Bound states of a network with five attractive vertices and one lead

The wires are AB, CD, DE, FI, HK, IK of length 1; AJ, BC, BE, DL, EF, EG, GH, IJ, KL of length 2. A half-infinite lead starts at B. A continuous ψ has the energy ∫ψ′² + Σαψ(vertex)², with α = −1 at J; α = −1/2 at A, B, F and H; α = 0 at D, E, I and K; α = 1 at G and L; α = 2 at C. Count the levels λ = −κ² below the continuum, and bound them.

Bounds on λ and κ are rounded outwards (lower ones down, upper ones up), and for the supersolution κ coth κℓ is rounded down and κ/sinh κℓ up. Percentages and factors come from the printed bounds, and are rounded up.

For given vertex values, named after the vertices, the least energy is approached with ψ linear on the wires and nearly constant on the leads:

A² + 3B²/2 + 7C²/2 + 5D²/2 + 5E²/2 + F² + 2G² + H² + 5I²/2 + 5K²/2 + 2L² − 2AB − AJ − BC − BE − 2CD − 2DE − DL − EF − EG − 2FI − GH − 2HK − IJ − 2IK − KL
= (A − B − J/2)² + (7/2)(C − B/7 − 2D/7)² + (F − E/2 − I)² + 2(G − E/4 − H/4)² + (7/8)(H − E/7 − 8K/7)² − (1/4)(J + 2B + 2I)² + 2(L − D/4 − K/4)² + (10/7)(B − D/10 − 7E/20 + 7I/10)² + (83/40)(D − 42E/83 + 4I/83 − 5K/83)² + (6511/4648)(E − 462I/6511 − 958K/6511)² + (23285/13022)(I − 13134K/23285)² + (14562/23285)K².

With one negative square, there is exactly one negative level.

Cutting every wire at its midpoint lowers all levels, and forcing ψ = 0 at a vertex's neighbours raises the lowest. Either way, each attractive vertex is left at the centre of a star, whose κ solves one equation.

vertex | cut star | pinned star
A, F, H | κ[tanh(κ/2) + tanh(κ)] = 1/2, κ ≤ 0.602 | unbound: Σ1/ℓ = 3/2 ≥ 1/2
B | κ[1 + tanh(κ/2) + 2 tanh(κ)] = 1/2, κ ≤ 0.292 | unbound: Σ1/ℓ = 2 ≥ 1/2
J | κ[2 tanh(κ)] = 1, κ ≤ 0.772 | unbound: Σ1/ℓ = 1 ≥ 1

So λ₁ ≥ −0.596. No pinned star binds, though the network does.

For given vertex values, the least energy plus κ²∫ψ² is a quadratic form. Its matrix Q has the diagonal α + κ×(leads) + Σκ coth κℓ and the off-diagonals −κ/sinh κℓ. At κ = 0.52, (κ coth κℓ, κ/sinh κℓ) is (1.088, 0.957) for ℓ = 1; (0.668, 0.421) for ℓ = 2. Rounded down and applied to (52, 23, 4, 5, 9, 26, 4, 13, 29, 102, 15, 4), Q gives

A: 1.256×52 − 0.957×23 − 0.421×102 = 0.359
B: 2.444×23 − 0.957×52 − 0.421×(4 + 9) = 0.975
C: 3.756×4 − 0.421×23 − 0.957×5 = 0.556
D: 2.844×5 − 0.957×(4 + 9) − 0.421×4 = 0.095
E: 3.092×9 − 0.421×(23 + 26 + 4) − 0.957×5 = 0.73
F: 1.256×26 − 0.421×9 − 0.957×29 = 1.114
G: 2.336×4 − 0.421×(9 + 13) = 0.082
H: 1.256×13 − 0.421×4 − 0.957×15 = 0.289
I: 2.844×29 − 0.957×(26 + 15) − 0.421×102 = 0.297
J: 0.336×102 − 0.421×(52 + 29) = 0.171
K: 2.844×15 − 0.957×(13 + 29) − 0.421×4 = 0.782
L: 2.336×4 − 0.421×(5 + 15) = 0.924

Such a positive vector with no negative row (a supersolution) makes Q positive semidefinite, so λ₁ ≥ −0.2704. In general Q has one negative pivot for each level below −κ². Take the pivots from A to L.

At κ = 0.514 they are 1.25, 1.70, 3.65, 2.59, 2.60, 1.18, 2.26, 1.17, 2.06, 0.030, 0.175, 0.612, and at 0.513 the negative one is L's −3.1, so −0.2642 ≤ λ₁ ≤ −0.2631.

Against that upper bound, κ² of the deepest cut star overstates the binding energy by at most a factor of 2.3, and the supersolution, with κ set just above the numerical ground state's, overstates it by at most 2.8%.

With R the inverse of the zero-energy form's matrix, changing one α by −1/Rᵥᵥ makes that form singular, and a level passes through zero.

vertex | α | Rᵥᵥ | the count becomes
A | −1/2 | 864/809 | 2 for α < about −1.44
B | −1/2 | 1.235 | 2 for α < about −1.31
C | 2 | 0.3782 | 2 for α < about −0.644
D | 0 | 0.6909 | 2 for α < about −1.45
E | 0 | 0.7727 | 2 for α < about −1.29
F | −1/2 | 2.470 | 2 for α < about −0.905
G | 1 | 0.8139 | 2 for α < about −0.229
H | −1/2 | 3.345 | 2 for α < about −0.799
I | 0 | 864/809 | 2 for α < −809/864 ≈ −0.936
J | −1 | −78/809 | 0 for α ≥ 731/78 ≈ 9.37
K | 0 | 1.599 | 2 for α < about −0.625
L | 1 | 0.66866 | 2 for α < about −0.496